Building Bazley's bound for ¹Σ⁺, ³Σ⁺ and ³Π in CH₂⁶⁺ (line with spacings R and 3R/2, R = 1 bohr)

Two electrons move in the continuum around fixed nuclei: H(1), H(2) and C lie on a line in that order, with spacings R and 3R/2, where R = 1. In atomic units Ĥ = h₁ + h₂ + 1/r₁₂, with h = −∇²/2 − 1/r_H(1) − 1/r_H(2) − 6/r_C. Energies omit the nuclear repulsion, 1/1 + 6/1.5 + 6/2.5 = 7.4. The point group is C∞v, of whose rotations about the z axis only multiples of 45° are used to sort the states. In each of the sectors ¹Σ⁺ (totally symmetric), ³Σ⁺ and ³Π (transforming like x), the levels are E₀ ≤ E₁ ≤ …, with each multiplet counted once. Which configurations carry the lower bound on E₀?

Bounds are rounded outwards (lower ones down, upper ones up). Gaps and percentages come from the printed numbers.

The states of h below −1.46 are counted by the eigenvalues above 1 of its Birman–Schwinger kernel. Expanding that in 1950 Sturmians, with a bound on the rest, shows that eigenvalue number 32 is at most 0.981, so there are only 31: 11×σ + 6×π + 3×δ + φ. Gaussian orbitals |i⟩ approximate those, and 3×π + 6×σ + δ more, marked °, allow for correlation. Bounds on their residuals prove h ≥ Σ eᵢ|i⟩⟨i| − 1.46(1 − P), where P projects on all 45. These are the main ones used below, with their radius about the centre of charge, their mean inverse distance from each kind of centre (which shows where they sit) and their e:

orbital | √⟨r²⟩ | ⟨1/r_H(1)⟩ | ⟨1/r_H(2)⟩ | ⟨1/r_C⟩ | e
1σ | 0.575 | 0.40 | 0.67 | 6.01 | −19.089
2σ | 0.853 | 0.56 | 1.13 | 1.38 | −6.024
1π | 1.00 | 0.40 | 0.64 | 1.51 | −5.523
3σ | 1.30 | 0.33 | 0.50 | 1.53 | −5.327
4σ | 1.5 | 1.09 | 1.39 | 0.79 | −4.111
2π | 1.6 | 0.55 | 0.77 | 0.71 | −3.184
5σ | 1.9 | 0.49 | 0.68 | 0.67 | −2.959
3π | 2.2 | 0.31 | 0.42 | 0.70 | −2.705
6σ | 2.5 | 0.26 | 0.34 | 0.71 | −2.588
7σ | 2.2 | 1.05 | 0.76 | 0.63 | −2.551
5π | 3.1 | 0.36 | 0.45 | 0.43 | −1.843
6π | 3.7 | 0.23 | 0.29 | 0.41 | −1.617
7π° | 1.9 | 0.37 | 0.53 | 1.31 | −0.782
12σ° | 1.8 | 0.64 | 1.85 | 1.02 | −0.755
14σ° | 1.9 | 0.50 | 1.43 | 1.18 | −0.342
15σ° | 1.9 | 0.37 | 0.67 | 1.43 | −0.123
9π° | 0.72 | 0.40 | 0.66 | 4.38 | 9.652
17σ° | 0.71 | 0.39 | 0.65 | 9.99 | 14.932

Without repulsion a configuration has its bare energy, the sum of its e. A state with an electron outside P is only known to lie above −19.089 − 1.46 = −20.549, a ceiling on every bound from these orbitals. Bazley's projection restores part of the repulsion: by Cauchy–Schwarz, 1/r₁₂ is at least the operator that is (Q r₁₂ Q)⁻¹ on a set Q of configurations and 0 elsewhere, so that replacement lowers every level. A bound is set either by an eigenvalue of the matrix inside Q or by something left outside. Q starts from the lowest configuration. Each later step adds the lowest one outside if that holds the bound down, and otherwise the one that gains most at that step. The first few give a certificate: with their bare energies D on a diagonal and a rounded matrix M ≥ Q r₁₂ Q, completing squares in D + M⁻¹ − x leaves as many negative ones as there are eigenvalues below x. That is done with the exact M⁻¹ and shown rounded, without terms under 0.0005, and rounding M and x can leave it a little below the table's row for the same configurations. The conclusions use each table's last row, and not these short certificates.

¹Σ⁺ has 17·18/2 (σ⊗σ) + 9·10/2 (π⊗π) + 4·5/2 (δ⊗δ) + 1·2/2 (φ⊗φ) = 209 configurations. From above, 128 correlated Gaussians give −34.5413, which leaves 3.6367 to recover from bare (1σ)².

added to Q | its bare energy | bound set by | E₀ ≥ | recovered
(1σ)² | −19.089 − 19.089 = −38.178 | Q's matrix | −35.433 | 75.5%
1σ 17σ° | −19.089 + 14.932 = −4.157 | Q's matrix | −35.364 | 77.4%
1σ 3σ | −19.089 − 5.327 = −24.416 | Q's matrix | −35.298 | 79.2%
1σ 2σ | −19.089 − 6.024 = −25.113 | Q's matrix | −35.268 | 80.0%
1σ 14σ° | −19.089 − 0.342 = −19.431 | Q's matrix | −35.246 | 80.6%
1σ 6σ | −19.089 − 2.588 = −21.677 | Q's matrix | −35.224 | 81.2%
1σ 15σ° | −19.089 − 0.123 = −19.212 | Q's matrix | −35.197 | 82.0%
all 209 |  | Q's matrix | −34.815 | 92.5%

For the first three, with x = −35.306:

rows of M | rows of M⁻¹, to four decimals | diagonal of D + M⁻¹ − x
0.365  −0.062  −0.082 | 2.8868  0.4878  0.2859 | 0.0148
−0.062  0.405  −0.065 | 0.4878  2.5793  0.2211 | 33.7283
−0.082  −0.065  0.939 | 0.2859  0.2211  1.1052 | 11.9952

The quadratic form is about 33.728(v₂ + 0.014v₁ + 0.007v₃)² + 11.994(v₃ + 0.024v₁)² + 0.0011v₁². Outside Q nothing is below 1σ 2σ at −25.113, so E₀ ≥ −35.306, against the table's −35.298.

³Σ⁺ has 17·16/2 (σ⊗σ) + 9·8/2 (π⊗π) + 4·3/2 (δ⊗δ) = 178 configurations. From above, 256 correlated Gaussians give −23.9976, which leaves 1.1154 to recover from bare 1σ 2σ.

added to Q | its bare energy | bound set by | E₀ ≥ | recovered
1σ 2σ | −19.089 − 6.024 = −25.113 | 1σ 3σ | −24.416 | 62.5%
1σ 3σ | −19.089 − 5.327 = −24.416 | Q's matrix | −24.145 | 86.8%
1σ 4σ | −19.089 − 4.111 = −23.200 | Q's matrix | −24.113 | 89.7%
1σ 7σ | −19.089 − 2.551 = −21.640 | Q's matrix | −24.102 | 90.6%
1σ 5σ | −19.089 − 2.959 = −22.048 | Q's matrix | −24.095 | 91.3%
1σ 12σ° | −19.089 − 0.755 = −19.844 | Q's matrix | −24.090 | 91.7%
1σ 14σ° | −19.089 − 0.342 = −19.431 | Q's matrix | −24.085 | 92.2%
all 178 |  | Q's matrix | −24.026 | 97.5%

For the first three, with x = −24.115:

rows of M | rows of M⁻¹, to four decimals | diagonal of D + M⁻¹ − x
1.032  −0.064  −0.311 | 1.0274  0.0734  0.1786 | 0.0294
−0.064  0.967  −0.029 | 0.0734  1.0399  0.0294 | 0.7389
−0.311  −0.029  1.801 | 0.1786  0.0294  0.5866 | 1.5016

The quadratic form is about 1.502(v₃ + 0.119v₁ + 0.020v₂)² + 0.738(v₂ + 0.095v₁)² + 0.0015v₁². Outside Q nothing is below 1σ 5σ at −22.048, so E₀ ≥ −24.115, against the table's −24.113.

³Π has 17·9 (σ⊗π) + 9·4 (π⊗δ) + 4·1 (δ⊗φ) = 193 configurations. From above, 128 correlated Gaussians give −23.3006, which leaves 1.3114 to recover from bare 1σ 1π.

added to Q | its bare energy | bound set by | E₀ ≥ | recovered
1σ 1π | −19.089 − 5.523 = −24.612 | Q's matrix | −23.488 | 85.7%
1σ 3π | −19.089 − 2.705 = −21.794 | Q's matrix | −23.462 | 87.7%
1σ 7π° | −19.089 − 0.782 = −19.871 | Q's matrix | −23.448 | 88.8%
1σ 2π | −19.089 − 3.184 = −22.273 | Q's matrix | −23.434 | 89.8%
1σ 6π | −19.089 − 1.617 = −20.706 | Q's matrix | −23.422 | 90.7%
1σ 5π | −19.089 − 1.843 = −20.932 | Q's matrix | −23.414 | 91.4%
1σ 9π° | −19.089 + 9.652 = −9.437 | Q's matrix | −23.404 | 92.1%
all 193 |  | Q's matrix | −23.333 | 97.5%

For the first three, with x = −23.45:

rows of M | rows of M⁻¹, to four decimals | diagonal of D + M⁻¹ − x
0.890  −0.224  −0.115 | 1.1760  0.1510  0.1118 | 0.0140
−0.224  1.891  −0.197 | 0.1510  0.5557  0.0859 | 2.2117
−0.115  −0.197  1.476 | 0.1118  0.0859  0.6977 | 4.2767

The quadratic form is about 4.277(v₃ + 0.026v₁ + 0.020v₂)² + 2.210(v₂ + 0.067v₁)² + 0.0011v₁². Outside Q nothing is below 1σ 2π at −22.273, so E₀ ≥ −23.45, against the table's −23.448.

Taking out of the full Q every configuration with an orbital of one symmetry lowers the bounds by:

orbitals | ¹Σ⁺ | ³Σ⁺ | ³Π
σ | 3.363 (to bare (1σ)²) | 1.087 (to bare 1σ 2σ) | 1.279 (to bare 1σ 1π)
π | 0.116 | 0.012 | 1.279 (to bare 1σ 1π)
δ | 0.002 | 0.001 | 0.014
φ | under 0.001 | unused | under 0.001

The full bounds took 30 s. In the vector that attains each (uncertified), the slack comes from the projected repulsion and from replacing h by e. Those two parts reach from the unrounded bound up to that vector's own true energy, and so need not add up to the gap to the Gaussians' upper bound. That gap is also given relative to the ionization energy (the ion's ground energy, from a separate trial function, less this level's upper bound: −19.067 + 34.541 = 15.474 for ¹Σ⁺, −19.067 + 23.997 = 4.930 for ³Σ⁺, −19.067 + 23.300 = 4.233 for ³Π).

sector | leading weights | true − projected repulsion | ⟨h₁ + h₂⟩ − bare | gap
¹Σ⁺ | (1σ)² 0.994, 1σ 3σ 0.0016, 1σ 2σ 0.0010 | 3.5064 − 3.2645 = 0.2419 | 0.0462 | 0.2737 (1.8%)
³Σ⁺ | 1σ 2σ 0.958, 1σ 4σ 0.026, 1σ 3σ 0.010 | 1.0119 − 1.0071 = 0.0048 | 0.0261 | 0.0284 (0.58%)
³Π | 1σ 1π 0.976, 1σ 3π 0.0098, 1σ 2π 0.0085 | 1.2154 − 1.2063 = 0.0091 | 0.0268 | 0.0324 (0.77%)